The order of the low levels of BBe⁷⁺ at R = 0.6 bohr

Two electrons move in the continuum around fixed nuclei: B and Be are a distance R apart, where R = 0.6. In atomic units Ĥ = h₁ + h₂ + 1/r₁₂, with h = −∇²/2 − 5/r_B − 4/r_Be. Energies omit the nuclear repulsion, 20/0.6 ≈ 33.333. The point group is C∞v, of whose rotations about the z axis only multiples of 45° are used to sort the states. Levels are numbered 1¹Σ⁺, 2¹Σ⁺, … in each sector. How much of their order can be proved?

Bounds are rounded outwards (lower ones down, upper ones up). Gaps come from the printed numbers.

The states of h below −1.94 are counted by the eigenvalues above 1 of its Birman–Schwinger kernel. Expanding that in 1300 Sturmians, with a bound on the rest, shows that eigenvalue number 31 is at most 0.954, so there are only 30: 10×σ + 6×π + 3×δ + φ. Gaussian orbitals |i⟩ approximate those, and 3×σ + 2×π more allow for correlation. Bounds on their residuals prove h ≥ Σ eᵢ|i⟩⟨i| − 1.94(1 − P), where P projects on all 37. These are the main ones used below, with their radius about the centre of charge, their mean inverse distance from each kind of centre (which shows where they sit) and their e:

orbital | √⟨r²⟩ | ⟨1/r_B⟩ | ⟨1/r_Be⟩ | e
1σ | 0.393 | 4.41 | 2.37 | −19.943
2σ | 0.518 | 2.58 | 3.75 | −13.803
1π | 0.771 | 1.60 | 1.49 | −8.097
3σ | 1.07 | 1.40 | 1.12 | −6.756
4σ | 1.3 | 1.03 | 1.19 | −5.122
5σ | 1.1 | 1.26 | 1.28 | −5.053

Without repulsion a configuration has its bare energy, the sum of its e. A state with an electron outside P is only known to lie above −19.943 − 1.94 = −21.883, a ceiling on every bound from these orbitals. Bazley's projection restores part of the repulsion: by Cauchy–Schwarz, 1/r₁₂ is at least the operator that is (Q r₁₂ Q)⁻¹ on a set Q of configurations and 0 elsewhere, so that replacement lowers every level. Here Q holds all 1369 products, and the true Ĥ in the same space gives upper bounds (22 s). Each gap is relative to the level's distance below the one-electron ion at −19.940.

level | leading configuration (uncertified) | its bare energy | lower | upper | gap
1¹Σ⁺ | (1σ)² 98% | −19.943 − 19.943 = −39.886 | −37.391 | −37.196 | 1.1%
1³Σ⁺ | 1σ 2σ over 99% | −19.943 − 13.803 = −33.746 | −32.231 | −32.198 | 0.27%
2¹Σ⁺ | 1σ 2σ 98% | −19.943 − 13.803 = −33.746 | −31.348 | −31.102 | 2.2%
1³Π | 1σ 1π 99% | −19.943 − 8.097 = −28.040 | −26.705 | −26.666 | 0.58%
1¹Π | 1σ 1π 98% | −19.943 − 8.097 = −28.040 | −26.519 | −26.417 | 1.6%
2³Σ⁺ | 1σ 3σ 99% | −19.943 − 6.756 = −26.699 | −25.637 | −25.617 | 0.35%
3¹Σ⁺ | 1σ 3σ 72% | −19.943 − 6.756 = −26.699 | −25.580 | −25.474 | 1.9%
4¹Σ⁺ | (2σ)² 71% | −13.803 − 13.803 = −27.606 | −25.489 | −25.330 | 2.9%
3³Σ⁺ | 1σ 4σ 97% | −19.943 − 5.122 = −25.065 | −24.217 | −24.191 | 0.61%
5¹Σ⁺ | 1σ 4σ 96% | −19.943 − 5.122 = −25.065 | −24.149 | −24.085 | 1.5%
4³Σ⁺ | 1σ 5σ 96% | −19.943 − 5.053 = −24.996 | −23.954 | −23.897 | 1.4%

The same calculation puts every other level at −23.894 or above, so exactly 5·1 + 1·2 + 4·3 + 1·6 = 25 states lie lower, counting each level's spin and spatial degeneracy. The proved order is 1¹Σ⁺ < 1³Σ⁺ < 2¹Σ⁺ < 1³Π < 1¹Π < 2³Σ⁺ < {3¹Σ⁺, 4¹Σ⁺} < 3³Σ⁺ < 5¹Σ⁺ < 4³Σ⁺, with overlapping enclosures in braces. Repulsion puts 2³Σ⁺ below 4¹Σ⁺, although 1σ 3σ starts 0.907 above (2σ)².

Separate Temple–Lehmann bounds with correlated Gaussians narrow 1¹Σ⁺ to [−37.2050833, −37.2050462], 1³Σ⁺ to [−32.2000785, −32.2000183], 2¹Σ⁺ to [−31.11760, −31.11727] and 1³Π to [−26.670415, −26.669656].

Where one configuration makes up at least half of both a triplet and a singlet of the same symmetry, the best of these enclosures test Hund's rule. The means are those of the pure configuration in each spin:

configuration | levels | ⟨r₁₂⟩ | ⟨1/r₁₂⟩ | singlet − triplet | lower level
1σ 2σ | 1³Σ⁺, 2¹Σ⁺ | 0.728, 0.515 | 1.56, 2.72 | [1.0824183, 1.0828085] | triplet
1σ 1π | 1³Π, 1¹Π | 0.836, 0.757 | 1.41, 1.71 | [0.150656, 0.253415] | triplet
1σ 3σ | 2³Σ⁺, 3¹Σ⁺ | 1.05, 1.03 | 1.11, 1.33 | [0.037, 0.163] | triplet
1σ 4σ | 3³Σ⁺, 5¹Σ⁺ | 1.33, 1.33 | 0.897, 1.00 | [0.042, 0.132] | triplet